Sums of squares for a spin-½ chain with XYY, YYX, XZ and ZX terms

Each site n ∈ ℤ has a spin ½, with Pauli matrices Xₙ, Yₙ, Zₙ, and

H = Σₙ [XₙYₙ₊₁Yₙ₊₂ + YₙYₙ₊₁Xₙ₊₂ − 1.5 (XₙZₙ₊₁ + ZₙXₙ₊₁)].

Bound the ground-state energy per site, e, by writing H as a constant plus squares.

Bounds are rounded outwards (lower ones down, upper ones up), but values after ≈ are rounded to the nearest. Gaps come from the printed numbers.

Term by term, e ≥ −5. Anticommuting terms do better, with a term shared among its translates where that helps: (−0.75X₁Z₂ + X₂Y₃Y₄ − 0.75X₂Z₃)² = 2.125 and (Y₁Y₂X₃ − 0.75Z₂X₃ − 0.75Z₃X₄)² = 2.125, so e ≥ −√2.125 − √2.125 ≥ −2.916.

A square A†A has a nonnegative mean, and a Pauli string's lies in [−1, 1]. Write ≃ for equality once summed over translates.
A = 9 − 4Z₂X₃ − 5Z₃X₄ + 5Y₁Y₂X₃ + Y₂Y₃X₄ has A†A = 148 − 72Z₂X₃ − 90Z₃X₄ + 90Y₁Y₂X₃ − 8X₂Z₃X₄ + 18Y₂Y₃X₄ ≃ 148 − 162Z₁X₂ − 8X₁Z₂X₃ + 108Y₁Y₂X₃.
B = 9 − 5X₁Z₂ − 4X₂Z₃ + X₁Y₂Y₃ + 5X₂Y₃Y₄ has B†B = 148 − 90X₁Z₂ − 72X₂Z₃ + 18X₁Y₂Y₃ − 8X₁Z₂X₃ + 90X₂Y₃Y₄ ≃ 148 − 162X₁Z₂ + 108X₁Y₂Y₃ − 8X₁Z₂X₃.
The summand of H is then ≃ (1/108) A†A + (1/108) B†B − 74/27 + (4/27) X₁Z₂X₃, so e ≥ −74/27 − 4/27 = −26/9 ≈ −2.8889.

Matrix-product states of bond dimension χ give e ≤ −2.585 (χ = 2), −2.6101 (χ = 4) and −2.6109 (χ = 8 to 32). From its unrounded means, the best has ⟨A†A⟩ = 12.3 and ⟨B†B⟩ = 12.3. With their weights these contribute 0.114 + 0.114 = 0.228 to its excess of about 0.278 over −26/9, and the leftover strings the rest. The best product state found has −1.5000, which puts the correlation energy at about 1.1109. Gaps to −2.6109 below are fractions of that.

A semidefinite program finds the best squares built from all strings, of limited length, in a window of sites, with leftover terms of H bounded by their size:

most factors | most sites spanned | window | strings | e ≥ | gap | time
1 | 1 | 4 | 13 | −5 | 215% | 0.01 s
1 | 1 | 12 | 37 | −5 | 215% | 0.02 s
2 | 2 | 4 | 40 | −2.740 | 12% | 0.02 s
2 | 2 | 10 | 112 | −2.694 | 7.5% | 0.3 s
2 | 3 | 6 | 100 | −2.637 | 2.3% | 0.2 s
3 | 3 | 4 | 112 | −2.663 | 4.7% | 0.1 s
3 | 3 | 6 | 208 | −2.6194 | 0.77% | 3 s
2 | 3 | 10 | 184 | −2.628 | 1.5% | 3 s

So −2.6194 ≤ e ≤ −2.6109. The lower bound comes from the row (3, 3, 6), by a separate certificate that is not printed. The row (2, 3, 6) falls from −2.637 to −2.650 when the squares may not use Xₙ anywhere, −2.648 without XₙYₙ₊₁, −2.648 without YₙXₙ₊₁, −2.648 without XₙXₙ₊₂, −2.647 without Yₙ, −2.646 without XₙXₙ₊₁, −2.643 without ZₙYₙ₊₁ and −2.643 without YₙZₙ₊₁. Other strings, which it uses no more than these, were not tested.

uncertified mean | best row's optimum | trial state
XₙYₙ₊₁Yₙ₊₂ | −0.433 | −0.422
YₙYₙ₊₁Xₙ₊₂ | −0.433 | −0.422
XₙZₙ₊₁ | 0.584 | 0.589
ZₙXₙ₊₁ | 0.584 | 0.589
XₙZₙ₊₁Xₙ₊₂ | −0.653 | −0.660